Bounds from concavity in the attractive Hubbard model on a two-dimensional net with triangles, 10-rings and five sites per cell at n = 1

Spin-½ electrons move on an infinite two-dimensional lattice with sites A, B, C, D and E in each cell. Each cell's bonds, with the far end's cell offset in brackets, are of four types:
  α: A–B, A–C, B–D, C–D
  β: A–D
  γ: C–E, E–B(1,0)
  δ: B–C(0,1)
Coordination numbers are 3 for A and D, 4 for B and C, and 2 for E.

  H = −Σ_bonds t T_ij + Σ_sites U d_i,

with T_ij = Σ_σ (c†_iσ c_jσ + h.c.), n_i = n_i↑ + n_i↓ and d_i = n_i↑ n_i↓. Here t = 1 and U = −3. There is n = 1 electron per site, and e is the ground-state energy per site. What do energy bounds at other values of U prove about w = ⟨∂H/∂U⟩ per site, in any ground state at U = −3?

Bounds on e and w are rounded outwards (lower ones down, upper ones up). Gaps come from the printed numbers.

Here w = 0.4⟨d_i on A and D⟩ + 0.4⟨d_i on B and C⟩ + 0.2⟨d_i on E⟩, averaged over equivalent terms. The ground state at U = −3 is a trial state at any other U, so e(U) ≤ e(−3) + (U + 3)w. A lower bound at a larger U therefore limits w from below, and one at a smaller U from above.

Lower bounds come from Anderson's argument. In a symmetry-averaged state equivalent terms have equal means, so one cell of H − μ Σ n_i has the same mean as any cluster operator h with the same total coefficient for each type of term. That mean is at least the lowest level of h over all particle numbers, or the sum of these if several clusters share h. The equivalent sites are A ~ D and B ~ C. The coefficients are optimized on the sites A00 C00 D00 E00 (I) and A00 B00 D00 C01 (II), and then on E01 B10 A11 B11 C11 D11 E11 C12, in 2 s a point. Sites are named by position, so B10 is site B of cell (1,0). Upper bounds are from mean-field states or strips in matrix-product states of bond dimension up to 64. The gap between the two is given relative to the energy that the upper bound gains over uncorrelated sites, filled at random so as to minimize just the on-site terms.

At U = −3, with sites numbered from 1 as listed, the coefficients on four sites, at μ = −1.39, round to
  h on I = −1.76(T_12 + T_23)/2 − 0.08 T_13 − 2 T_24 − 0.58(d_1 + d_3)/2 − 3.25 d_2 − 3 d_4 + 0.35(n_1 + n_3)/2 + 1.19 n_2 + 1.39 n_4.
  h on II = −2.24(T_12 + T_23)/2 − 0.92 T_13 − T_24 − 5.42(d_1 + d_3)/2 − 3.2 d_2 + 0.45 d_4 + 2.43(n_1 + n_3)/2 + 1.44 n_2 + 0.15 n_4.
With 0, 1, 2, … electrons the lowest levels are about 0.00, −1.35, −3.969, −3.81, −3.981, −3.82, −3.83, −1.89, −0.97 on I; 0.00, −1.12, −3.266, −3.268, −3.269, −2.34, −2.42, −1.20, −0.13 on II. The proved minima give e ≥ [−3.9809 − 3.2689 − 1.39 × 5]/5 ≥ −2.840.

At U = −6, the coefficients on four sites, at μ = −2.94, round to
  h on I = −1.78(T_12 + T_23)/2 − 0.16 T_13 − 2 T_24 − 2.06(d_1 + d_3)/2 − 6.24 d_2 − 6 d_4 + 1.06(n_1 + n_3)/2 + 2.82 n_2 + 2.94 n_4.
  h on II = −2.22(T_12 + T_23)/2 − 0.84 T_13 − T_24 − 9.94(d_1 + d_3)/2 − 6.29 d_2 + 0.53 d_4 + 4.82(n_1 + n_3)/2 + 3.08 n_2 − 0.02 n_4.
The levels are about 0.00, −0.41, −2.926, −2.48, −2.918, −2.47, −2.75, −0.72, −0.66 on I; 0.00, −0.45, −2.157, −2.157, −2.156, −1.64, −1.62, −0.74, 0.06 on II. The proved minima give e ≥ [−2.9256 − 2.1573 − 2.94 × 5]/5 ≥ −3.957. A separate certificate, not shown, has less rounded coefficients, and its own minima over all particle numbers give −3.955.

The table's other lower bounds, including all those on 8 sites, come from separate certificates that are not shown. Unless stated otherwise, what follows uses the better lower bound in each row.
U | lower bound, 4 sites | lower bound, 8 sites | upper bound | uncorrelated sites | gap
−12 | −6.562 | −6.362 | – | – | –
−9 | −5.215 | −4.973 | – | – | –
−6 | −3.955 | −3.669 | −3.549 | −3.000 | 22%
−4.5 | −3.376 | −3.073 | – | – | –
−3 | −2.840 | −2.530 | −2.358 | −1.500 | 20%
−2.25 | −2.592 | −2.280 | – | – | –
−1.5 | −2.359 | −2.044 | −1.892 | −0.750 | 13%
−0.75 | −2.140 | −1.823 | – | – | –
0 | −1.938 | −1.618 | – | – | –

The chords from U = −3 are:
  to −12: w ≤ (−2.358 + 6.362)/9 ≤ 0.445
  to −9: w ≤ (−2.358 + 4.973)/6 ≤ 0.436
  to −6: w ≤ (−2.358 + 3.669)/3 ≤ 0.437
  to −4.5: w ≤ (−2.358 + 3.073)/1.5 ≤ 0.477
  to −2.25: w ≥ (−2.280 + 2.358)/0.75 ≥ 0.104
  to −1.5: w ≥ (−2.044 + 2.358)/1.5 ≥ 0.209
  to −0.75: w ≥ (−1.823 + 2.358)/2.25 ≥ 0.237
  to 0: w ≥ (−1.618 + 2.358)/3 ≥ 0.246
So 0.246 ≤ w ≤ 0.436, from U = 0 and −9. The trial state has 0.362 (uncertified). With four sites the range is 0.140 to 0.468. The short chord to −2.25 is not the best, and over so small a step the gap 0.172 amounts to 0.23 in w.

At U = −6 the best chords go to −3 and −12: w ≥ (−2.530 + 3.549)/3 ≥ 0.339 and w ≤ (−3.549 + 6.362)/6 ≤ 0.469, against 0.427 in the trial state.
At U = −1.5 the best chords go to 0 and −4.5: w ≥ (−1.618 + 1.892)/1.5 ≥ 0.182 and w ≤ (−1.892 + 3.073)/3 ≤ 0.394, against 0.277 in the trial state.
These two ranges overlap, so they do not prove that w changes at all. Concavity also fills in the table: e(−2.625) is at least the average of −2.530 and −2.280, so at least −2.405, and at most −2.358 + 0.375 × (0.436) ≤ −2.194.